The transverse-field Ising model on an offset stack of two triangles, at Γ = 3

With Pauli matrices on 6 sites, H = C − Γ Σ Xᵢ and C = Σ J ZᵢZⱼ over 9 bonds:
J = 1 on 1–2, 1–3, 2–3, 2–4, 3–4, 3–5, 4–5, 4–6, 5–6
Bound the lowest energy E₀.

Bounds are rounded outwards (lower ones down, upper ones up), and the values g(b) are rounded down before they are summed. Errors come from the printed bounds.

C is least, −5, in 2 configurations, such as {1,4,5} down, which frustrates 2–3, 4–5. So −5 − 6×3 = −23 ≤ E₀ ≤ −18, the energy with every X = 1. Give each site half of its bonds' energy, of size at most ½Σ|J|. Xᵢ anticommutes with that, so E₀ ≥ −2×√(3² + 1²) − 2×√(3² + 1.5²) − 2×√(3² + 2²) ≥ −20.244.

No off-diagonal element is positive, so E₀ ≥ min Hψ/ψ over configurations, for any ψ > 0 (Barta). Take ψ = r^(C/2) with r = 0.864. If flipping site i raises C by 2bᵢ, then Hψ/ψ = Σ g(bᵢ) with g(b) = −b/2 − 3×0.864ᵇ, which is at least −3.672 at b = 4, −3.435 at 3, −3.24 at 2, −3.092 at 1, −3 at 0, −2.973 at −1, −3.019 at −2, −3.152 at −3, −3.384 at −4. The worst configuration at each value of C:
C | configurations | down spins of the worst | Hψ/ψ
−5 | 2 | {1,4,5} | 4g(2) + 2g(1) ≥ −19.144
−3 | 16 | {1,4} | g(4) + g(2) + g(1) + 2g(0) + g(−1) ≥ −18.977
−1 | 20 | {1,5} | g(3) + g(2) + 2g(0) + g(−1) + g(−2) ≥ −18.667
1 | 10 | {3} | g(4) + g(0) + 2g(−1) + 2g(−2) ≥ −18.656
3 | 10 | {2} | g(3) + g(0) + 3g(−2) + g(−3) ≥ −18.644
5 | 4 | {1} | g(2) + g(−1) + 2g(−2) + g(−3) + g(−4) ≥ −18.787
9 | 2 | {} | 2g(−2) + 2g(−3) + 2g(−4) ≥ −19.11
So Barta's bound is E₀ ≥ −19.144.

The eigenvector certifies −18.62401 ≤ E₀ ≤ −18.62400. It has mean X ≈ 0.97, and weight ≈ 0.066 on the 2 minima of C. Optimized Barta and Rayleigh bounds, with sizes counted after symmetry, and errors from that upper end relative to the 0.624 that it gains below −18:
  log ψ ∝ C (1 parameter): −19.135 (82%) and −18.6185 (0.88%)
  a weight per bond (5 parameters): −18.955 (53%) and −18.6197 (0.69%)
  + ZᵢZⱼ at distance 2 (8 parameters): −18.669 (7.2%) and −18.62390 (0.016%)
  + all ZᵢZⱼ (9 parameters): −18.655 (5.0%) and −18.62396 (<0.01%)
  + any function of each bᵢ (12 parameters): −18.6273 (0.53%) and −18.62400 (<0.01%)
Minimizing ⟨H⟩ subject only to ⟨O†O⟩ ≥ 0 needs no enumeration. It gives −18.638 (2.2%; 30 moments) with O spanned by 1 and single Paulis, −18.638 (2.2%; 56 moments) with bond ZZ too and −18.62401 (<0.01%; 250 moments, 0.3 s) with all bond strings.

The two simple lower bounds at other fields, each retuned, with wC shared out among the sites and the rest bounded by C's minimum:
Γ | w | anticommutation ≥ | r | Barta ≥ | E₀ ≤
0.25 | 0.1 | −6.27 | 0.5 | −5.50 | −5.12
1 | 0.45 | −10.05 | 0.71 | −8.44 | −7.50
10 | 1 | −60.72 | 0.953 | −60.39 | −60.21